Ising model on the square-kagome lattice, with J₁, J₂, J₄, J₅ and J₆

The infinite square-kagome lattice has sites (−1,−1), (1,−1), (−1,1), (1,1) of type A and (3,0), (0,3) of type B, repeated with periods (6,0) and (0,6), with metric R² = x² + y². Each site has a spin σ = ±1, and H = Σ J σᵢσⱼ, counting each pair once, with couplings labelled by symmetry class.

class | R² | example | pairs per site
1 | 4 | (−1,1) to (1,1), A–A | 2/3
2 | 5 | (1,1) to (3,0), A–B | 4/3
4 | 16 | (1,1) to (5,1), A–A | 2/3
5 | 17 | (1,1) to (−3,0), A–B | 4/3
6 | 18 | (3,0) to (0,3), B–B | 2/3

Bound the ground-state energy per site, E₀, for (J₁, J₂, J₄, J₅, J₆) = (12, −9, −3, 13, 5), (−8, 1, 3, 2, 1), (4, −2, −1, 1, 1), (3, 1, −1, 1, −1) and (3, 1, 2, 2, 1).

With spatial averages C = ⟨σᵢσⱼ⟩, the energy per site is E = (2/3)J₁C₁ + (4/3)J₂C₂ + (2/3)J₄C₄ + (4/3)J₅C₅ + (2/3)J₆C₆. An inequality that holds in every state of a small cluster can be averaged over all the cluster's symmetry images. That makes it a linear constraint on these moments in any configuration, periodic or not. Below, a, b, c, … are the values on a cluster's sites, in order, and brackets give the classes of their pairs. Each step adds a constraint that the last optimum violates, and minimizes E again. The steps were picked from a wider search, with the final certificate known.

For (12, −9, −3, 13, 5), E = 8C₁ − 12C₂ − 2C₄ + (52/3)C₅ + (10/3)C₆. Term by term, E ≥ −128/3 at the moments (C₁, C₂, C₄, C₅, C₆) = (−1, 1, 1, −1, −1).
On the triangle a (1,−1), b (−3,0), c (1,1) [ac in class 1; ab, bc in 5], ⟨(a+b+c)²⟩ = 3 + 2C₁ + 4C₅ ≥ 1, as the sum is odd, so L₁ = 1 + C₁ + 2C₅ ≥ 0. It was −2 at the last optimum; now linear programming gives E ≥ −80/3 at (1, 1, 1, −1, −1).
On the triangle a (3,0), b (1,1), c (0,3) [ab, bc in 2; ac in 6], (a−b+c)² ≥ 1 gives L₂ = 1 − 2C₂ + C₆ ≥ 0. It was −2; now E ≥ −20 at (1, 1, 1, −1, 1).
On (3,0), (−1,1), (1,1) [bc in 1; ac in 2; ab in 5], (a+b−c)² ≥ 1 gives L₃ = 1 − C₁ − C₂ + C₅ ≥ 0. It was −2; now E ≥ −172/9 at (−1/3, 1, 1, −1/3, 1).
On (1,−1), (3,0), (1,1) [ac in 1; ab, bc in 2], (a−b+c)² ≥ 1 gives L₄ = 1 + C₁ − 2C₂ ≥ 0. It was −4/3; now E ≥ −50/3 at (0, 1/2, 1, −1/2, 0).
The certificate is E + 50/3 = (47/6)L₁ + (10/3)L₂ + (5/3)L₃ + (11/6)L₄ + 2(1 − C₄), in which no term is negative. From above, a search of periodic cells suggests σ = +1 only where 2x + y ≡ 1 mod 4 (12-site cell). Per cell 4 of 8, 4 of 16, 0 of 8, 12 of 16 and 4 of 8 pairs are antiparallel, which matches the optimum, so E₀ = −50/3.
Relative to the ordering energy (a uniformly random configuration’s energy minus this one’s), 50/3, the gap went 156%, 60%, 20%, 15%, 0, and dropping one constraint reopens it to 84% (L₁), 20% (L₂), 20% (L₃) or 15% (L₄). In this structure (3,6) and (3,0) and their periodic copies can each change at no cost, and no two share a term, so the residual entropy is at least (1/6) ln 2 per site.

For (−8, 1, 3, 2, 1), E = −(16/3)C₁ + (4/3)C₂ + 2C₄ + (8/3)C₅ + (2/3)C₆. With L₁ to L₄, E ≥ −12 at (1, −1, −1, −1, −1).
On (3,0), (1,1), (5,1) [ab, ac in 2; bc in 4], (a+b+c)² ≥ 1 gives L₅ = 1 + 2C₂ + C₄ ≥ 0. It was −2; now E ≥ −8 at (1, −1, 1, −1, −1).
The certificate is E + 8 = (8/3)L₃ + 2L₅ + (8/3)(1 − C₁) + (2/3)(1 + C₆). Take σ = −1 only at (−1,−1), (1,−1), (−3,0), (3,0), (−1,1), (1,1), with periods (6,6), (6,−6) (12-site cell). Per cell 0 of 8, 8 of 16, 8 of 8, 8 of 16 and 8 of 8 pairs are antiparallel, and the moments are (1, 0, −1, 0, −1), so E₀ = −8.
Relative to the ordering energy, 8, the gap went 50%, 0, and dropping one constraint reopens it to 33% (L₃) or 50% (L₅). The simpler choice of σ = +1 on type A and σ = −1 on type B has moments (1, −1, 1, −1, 1), so the certificate's nonzero term is 1 + C₆ = 2, and it lies (2/3)·2 = 4/3 above the lower bound.

For (4, −2, −1, 1, 1), E = (8/3)C₁ − (8/3)C₂ − (2/3)C₄ + (4/3)C₅ + (2/3)C₆. With L₁ to L₅, E ≥ −4 at (−1, 0, 1, 0, −1).
The certificate is E + 4 = (2/3)L₁ + (2/3)L₂ + (2/3)L₄ + (4/3)(1 + C₁) + (2/3)(1 − C₄). Take σ = −1 only at (−1,−1), (−3,0), (3,0), (1,1), (5,1), (1,5), with periods (6,6), (6,−6) (12-site cell). Per cell 8 of 8, 8 of 16, 0 of 8, 8 of 16 and 8 of 8 pairs are antiparallel, which matches the optimum, so E₀ = −4.
Relative to the ordering energy, 4, dropping one constraint reopens the gap to 33% (L₁) or 33% (L₄). Dropping just L₂ costs nothing. For general couplings the multipliers are 2J₅/3 on L₁, 2J₆/3 on L₂, (−2J₂ − 2J₆)/3 on L₄, (2J₁ + 2J₂ − 2J₅ + 2J₆)/3 on (1 + C₁) and −2J₄/3 on (1 − C₄). Varying J₄ alone, the proof holds for J₄ ≤ 0. Above 0 the structure is beaten by σ = −1 only where 2x − y ≡ 3 mod 6 (6-site cell), with moments (−1, 0, −1, 0, −1).

For (3, 1, −1, 1, −1), E = 2C₁ + (4/3)C₂ − (2/3)C₄ + (4/3)C₅ − (2/3)C₆. With L₁ to L₅, E ≥ −14/3 at (−1, −1, 1, 0, 1).
On the sites of L₄, (a+b+c)² ≥ 1 gives L₆ = 1 + C₁ + 2C₂ ≥ 0. It was −2; now E ≥ −10/3 at (−1, 0, 1, 0, 1).
The certificate is E + 10/3 = (2/3)L₁ + (2/3)L₆ + (2/3)(1 + C₁) + (2/3)(1 − C₄) + (2/3)(1 − C₆). Take σ = −1 only where x + y ≡ 0 mod 4 (12-site cell). Per cell 8 of 8, 8 of 16, 0 of 8, 8 of 16 and 0 of 8 pairs are antiparallel, which matches the optimum, so E₀ = −10/3.
Relative to the ordering energy, 10/3, the gap went 40%, 0, and dropping one constraint reopens it to 40% (L₁) or 40% (L₆). As C₅ = (1/2)L₁ − (1/2)(1 + C₁), any configuration within ε of E₀ has −(3/4)ε ≤ C₅ ≤ (3/4)ε.

For (3, 1, 2, 2, 1), E = 2C₁ + (4/3)C₂ + (4/3)C₄ + (8/3)C₅ + (2/3)C₆. With L₁ to L₆, E ≥ −4 at (−1, 0, −1, 0, −1).
The certificate is E + 4 = (4/3)L₁ + (2/3)L₅ + (2/3)(1 + C₁) + (2/3)(1 + C₄) + (2/3)(1 + C₆). Take σ = −1 only where 2x − y ≡ 3 mod 6 (6-site cell). Per cell 4 of 4, 4 of 8, 4 of 4, 4 of 8 and 4 of 4 pairs are antiparallel, which matches the optimum, so E₀ = −4.
Relative to the ordering energy, 4, dropping one constraint reopens the gap to 67% (L₁). Dropping just L₅ costs nothing. For general couplings the multipliers are 2J₅/3 on L₁, 2J₂/3 on L₅, (2J₁ − 2J₅)/3 on (1 + C₁), (2J₄ − 2J₂)/3 on (1 + C₄) and 2J₆/3 on (1 + C₆). Varying J₄ alone, the proof holds for J₄ ≥ 1.

The searches whose results were kept took under 0.01 s, with candidate clusters and inequalities already listed.